# A lower bound from local energies: 8 electrons in 7 orbitals of the molecule C=C=CN

The molecule C₃H₅N (SMILES C=C=CN, with its heavy atoms numbered from the left). Bond lengths in Å: C1–C2, C2–C3 1.30; N–H9 1.01. We keep 8 electrons in 7 atom-centred combinations of RHF/cc-pVDZ orbitals, and freeze the other 22. They are 1 = sp(C1→C2), 2 = sp(C2→C1), 3 = sp(N→H9), 4 = s(H9), 5 = sp(N), 6 = p(C2), 7 = p(C3). Only the Coulomb integrals (pp|qq) and the larger exchange integrals (pq|pq) are kept, and the mean field of the others is included in h. Off-diagonal elements of h that are smaller than 30 millihartree are dropped.

H = Σ h_pq E_pq + ½ Σ (pq|rs) (E_pq E_rs − δ_qr E_ps), where E_pq = a†_p↑ a_q↑ + a†_p↓ a_q↓. It is defined by these rounded integrals, in units of 5 millihartree, with h_pq = h_qp and (pq|rs) = (qp|rs) = (rs|pq). Any others are zero.
h11 = −442, h22 = −538, h33 = −675, h44 = −488, h55 = −617, h66 = −510, h77 = −488, h12 = −135, h34 = −86, h35 = −13, h45 = −10, h56 = 6, h57 = −25, h67 = −37
(11|11) = 170, (11|22) = 115, (11|33) = 32, (11|44) = 32, (11|55) = 31, (11|66) = 83, (11|77) = 46, (22|22) = 175, (22|33) = 39, (22|44) = 37, (22|55) = 38, (22|66) = 127, (22|77) = 61, (33|33) = 189, (33|44) = 106, (33|55) = 134, (33|66) = 43, (33|77) = 63, (44|44) = 157, (44|55) = 78, (44|66) = 39, (44|77) = 47, (55|55) = 144, (55|66) = 41, (55|77) = 63, (66|66) = 124, (66|77) = 69, (77|77) = 123
(26|26) = 17, (35|35) = 12

Proved bounds are rounded outwards, and the gaps between them come from the printed numbers. Means, estimates and other approximate numbers below are rounded one at a time, so a list of them can miss its exact total in the last digit, and one that shows as zero may just be small. The bounds and gains that are used to compare choices come from unrounded coefficients, so a proof with rounded ones can differ from them. Choices that are combined are tuned again together, so their gains do not simply add.

The aim is to bound the lowest energy E with four up and four down electrons from below, using only a guess at the sizes of the ground state's amplitudes.

## A trial state

For an upper bound use a Gutzwiller state ψ. Start from the determinant with these molecular orbitals, given as unnormalized combinations of orbitals 1 to 7:
two electrons in each of (24, 25, 0, 0, 0, 0, 0), (0, 0, 50, 39, 0, 1, −1), (0, 0, 0, 0, 25, −3, 3) and (0, 0, 0, 0, 1, 50, 37)
Expand it in occupations of the original orbitals, and multiply each term by g_p for every doubly occupied p, with g = (0.9, 0.9, 0.85, 0.85, 0.7, 0.55, 0.9).
Let z1 be the number of electrons in orbital 1 minus one, m1 its up electrons minus its down electrons, and so on. Summing exactly over the determinants of ψ gives, after rounding,
⟨z⟩ ≈ (−0.04, 0.04, 0.21, −0.21, 0.92, 0.07, 0.01)
⟨z²⟩ ≈ (0.45, 0.45, 0.45, 0.45, 0.93, 0.34, 0.35)
The off-diagonal elements of h contribute −518.523 to its energy and the rest of H −2474.448, both rounded up, so E ≤ −2992.97.

## One square for each pair of determinants

Choose any positive number u_I for each determinant I. If H connects I and J by the element t, take the vector v = u_J |I⟩ ± u_I |J⟩, with the sign of t. The nonnegative operator |t| v v†/(u_I u_J) has that same element, and has |t| u_J/u_I and |t| u_I/u_J on its diagonal. Subtracting one of these for every such pair leaves a diagonal operator, with the values
e_I = H_II − Σ_J |H_IJ| u_J/u_I, summed over J ≠ I.
So E is at least the lowest of these local energies, which is Barta's inequality. The off-diagonal elements of H are the h_pq, for an electron that moves between p and q, and the exchange integrals (pq|pq), for two opposite spins that change places or a pair that moves. Measure the local energies from −2551, the lowest H_II, and write a determinant by what each orbital holds.

Taking every u = 1 gives Gershgorin's bound.

The lowest local energies are those of these determinants, and of any with the same sum:
|↑↓↑↓2↓↑⟩: 0 − 2·135 − 2·86 − 2·37 − 25 − 13 − 10 − 6 = −570
|↑↓↑↓2↑↓⟩: 17 − 2·135 − 2·86 − 2·37 − 25 − 17 − 13 − 10 − 6 = −570
|↑↓202↑↓⟩: 35 − 2·135 − 2·86 − 2·37 − 25 − 2·10 − 17 − 6 = −549
So E ≥ −2551 − 570 = −3121. The mean local energy, weighted by u², is about −151.94.
That mean is the energy of u itself when the signs are ignored, so no choice of u can give a bound above it.

## Improving the guess

Raising u for a determinant raises its own local energy and lowers its neighbours'. So u should grow where the local energy is lowest. Take u to be a product of factors g^f, like a Jastrow factor, where each f is a simple function of the occupations. These are the families to try:
- each orbital's charge: z1, z2, z3, z4, z5, z6, z7
- Gutzwiller factors: z1², z2², z3², z4², z5², z6², z7²
- spins across the strong hops: m1 m2, m3 m4
- charges across the strong hops: z1 z2, z3 z4
- both ends of a strong hop charged: z1² z2², z3² z4²
- other pairs of charges: z1 z6, z2 z6, z3 z5, z3 z7, z4 z5, z5 z7, z6 z7
- other coupled spins: m2 m6, m3 m5, m4 m5, m5 m6, m5 m7, m6 m7
A family is promising if it accounts for much of the variation in the local energy. So each round shows the share of its variance, weighted by u², that a least-squares fit gains from the family. But the bound depends only on the lowest local energies, so a family helps only if it tells those determinants from their neighbours. The last column is the lowest local energy with that family added, when all the g are tuned to make it highest (computed, not proved). We take the best by that column, for up to four rounds. After each choice we tune the g with a preference for values near 1, round them, and then adjust them in steps of 0.01 to raise the bound. That preference, as well as the rounding, can leave the bound below the value in the table.

## Round 1

| family | share of the variance | lowest local energy |
| --- | --- | --- |
| each orbital's charge | 27% | −539.5 |
| Gutzwiller factors | 11% | −507.1 |
| spins across the strong hops | 19% | −535.8 |
| charges across the strong hops | 37% | −537.0 |
| both ends of a strong hop charged | 3% | −537.0 |
| other pairs of charges | 9% | −548.8 |
| other coupled spins | 3% | −524.0 |

Take Gutzwiller factors. Tuning, rounding and adjusting the g gives
u = 0.96^(z1²) · 0.96^(z2²) · 0.93^(z3²) · 1.04^(z4²) · 1.55^(z5²) · 0.96^(z6²) · 0.85^(z7²)

The lowest local energies are those of these determinants, and of any with the same sum, where the ratios are shown rounded:
|↑↓↑↓2↓↑⟩: 0 − 270·0.9216 − 172·0.9672 − 74·0.8160 − 25·0.5484 − 13·0.6000 − 10·0.6710 − 6·0.6194 ≈ −507.51
|↑↓↑↓2↑↓⟩: 17 − 270·0.9216 − 172·0.9672 − 74·0.8160 − 17·1.0000 − 25·0.5484 − 13·0.6000 − 10·0.6710 − 6·0.6194 ≈ −507.51
|02↑↓202⟩: 82 − 270·1.08507 − 172·0.96720 − 74·1.22549 − 17·1.00000 − 12·0.67204 − 13·0.60000 − 10·0.67097 ≈ −507.59
So E ≥ −2551 − 507.59 = −3058.59. The mean local energy, weighted by u², is about −149.41.

## Round 2

| family | share of the variance | lowest local energy |
| --- | --- | --- |
| each orbital's charge | 27% | −483.0 |
| spins across the strong hops | 15% | −502.0 |
| charges across the strong hops | 45% | −492.2 |
| both ends of a strong hop charged | 2% | −501.2 |
| other pairs of charges | 13% | −487.8 |
| other coupled spins | 3% | −498.0 |

Take each orbital's charge. Tuning, rounding and adjusting the g gives
u = 0.96^(z1²) · 0.96^(z2²) · 0.99^(z3²) · 0.88^(z4²) · 1.05^(z5²) · 0.91^(z6²) · 0.88^(z7²) · 0.91^(z1) · 0.91^(z2) · 0.88^(z3) · 0.7^(z4) · 1.95^(z5) · 0.95^(z6) · 1.04^(z7)

The lowest local energies are those of these determinants, and of any with the same sum, where the ratios are shown rounded:
|↑↓↑↓2↓↑⟩: 0 − 270·0.9216 − 86·1.0952 − 86·0.6930 − 37·0.8767 − 37·0.7315 − 25·0.4470 − 13·0.4255 − 10·0.3009 − 6·0.4222 ≈ −484.37
|↑↓↑↓2↑↓⟩: 17 − 270·0.9216 − 86·1.0952 − 86·0.6930 − 37·0.8767 − 37·0.7315 − 17·1.0000 − 25·0.4470 − 13·0.4255 − 10·0.3009 − 6·0.4222 ≈ −484.37
|↑↓20↑↓2⟩: 62 − 270·0.921600 − 172·0.913056 − 25·2.237216 − 37·0.944602 − 13·2.350207 − 6·1.961289 − 10·0.428322 − 6·0.465500 ≈ −484.15
So E ≥ −2551 − 484.37 = −3035.37. The mean local energy, weighted by u², is about −192.08.

## Round 3

| family | share of the variance | lowest local energy |
| --- | --- | --- |
| spins across the strong hops | 21% | −480.7 |
| charges across the strong hops | 51% | −474.6 |
| both ends of a strong hop charged | 5% | −481.0 |
| other pairs of charges | 11% | −459.9 |
| other coupled spins | 4% | −476.0 |

Take other pairs of charges. Tuning, rounding and adjusting the g gives
u = 0.94^(z1²) · 0.94^(z2²) · 0.86^(z3²) · 0.97^(z4²) · 1.28^(z5²) · 0.57^(z6²) · 0.61^(z7²) · 0.88^(z1) · 0.92^(z2) · 0.81^(z3) · 0.55^(z4) · 1.6^(z5) · 1.29^(z6) · 1.35^(z7) · 1.43^(z1 z6) · 1.36^(z2 z6) · 1.26^(z3 z5) · 0.96^(z3 z7) · 1.49^(z4 z5) · 0.9^(z5 z7) · 0.48^(z6 z7)

The lowest local energies are those of these determinants, and of any with the same sum, where the ratios are shown rounded:
|02↑↓2↑↓⟩: 49 − 270·1.08253 − 86·1.03891 − 86·0.66983 − 37·0.73144 − 37·0.71738 − 25·0.40210 − 13·0.34014 − 10·0.26050 − 6·0.34146 ≈ −462.97
|02202↑↓⟩: 69 − 270·1.08253 − 172·0.96255 − 37·0.76192 − 37·0.68868 − 25·0.45648 − 20·0.32740 − 6·0.40379 ≈ −462.90
|02↑↓202⟩: 82 − 270·1.029537 − 74·1.393968 − 86·0.997351 − 86·0.697738 − 12·0.560514 − 13·0.362813 − 17·0.221521 − 10·0.289442 ≈ −463.01
So E ≥ −2551 − 463.01 = −3014.01. The mean local energy, weighted by u², is about −162.91.

## Round 4

| family | share of the variance | lowest local energy |
| --- | --- | --- |
| spins across the strong hops | 13% | −457.6 |
| charges across the strong hops | 30% | −457.8 |
| both ends of a strong hop charged | 3% | −457.8 |
| other coupled spins | 2% | −452.8 |

Take other coupled spins. Tuning, rounding and adjusting the g gives
u = 0.92^(z1²) · 0.98^(z2²) · 0.88^(z3²) · 0.95^(z4²) · 1.21^(z5²) · 0.86^(z6²) · 0.97^(z7²) · 0.85^(z1) · 0.9^(z2) · 0.83^(z3) · 0.56^(z4) · 1.62^(z5) · 1.25^(z6) · 1.36^(z7) · 1.39^(z1 z6) · 1.32^(z2 z6) · 1.34^(z3 z5) · 0.96^(z3 z7) · 1.57^(z4 z5) · 0.87^(z5 z7) · 0.47^(z6 z7) · 1.02^(m2 m6) · 1.44^(m3 m5) · 1.42^(m4 m5) · 0.75^(m5 m6) · 0.69^(m5 m7) · 0.4^(m6 m7)

The lowest local energies are those of these determinants, and of any with the same sum, where the ratios are shown rounded:
|↑↓↓↑2↓↑⟩: 0 − 135·0.9359 − 135·0.8348 − 86·1.0576 − 86·0.6609 − 37·0.7353 − 37·0.6588 − 25·0.3539 − 13·0.2852 − 6·0.3161 − 10·0.1734 ≈ −454.60
|↑↓↑↓2↓↑⟩: 0 − 135·0.9359 − 135·0.8348 − 86·1.0576 − 86·0.6609 − 37·0.7353 − 37·0.6588 − 25·0.3640 − 13·0.2414 − 10·0.2049 − 6·0.3074 ≈ −454.55
|↑↓2↑↓20⟩: 85 − 135·0.9066 − 135·0.8967 − 37·1.6311 − 86·0.6895 − 13·4.2051 − 37·1.3270 − 10·4.6324 − 25·0.5007 − 6·1.9119 − 10·0.2333 ≈ −454.50
So E ≥ −2551 − 454.61 = −3005.61. The mean local energy, weighted by u², is about −187.97.

## Where the slack is

The bound is about 12.64 below the upper bound. In ψ the squares account for 8.71 of that, and local energies above the lowest for 3.93. A perfect u would give about −2998.13 (computed, not proved), which is the lowest energy if every off-diagonal element of H is made negative. The rest of the way to E is the price of ignoring the signs, which can't all be favourable around every loop of moves.

## Result

So −3005.61 ≤ E ≤ −2992.97 is proved for this Hamiltonian. The window is 12.64 wide (about 63 millihartree). Diagonalizing in floating point gives E ≈ −2993.87, which isn't part of the proof.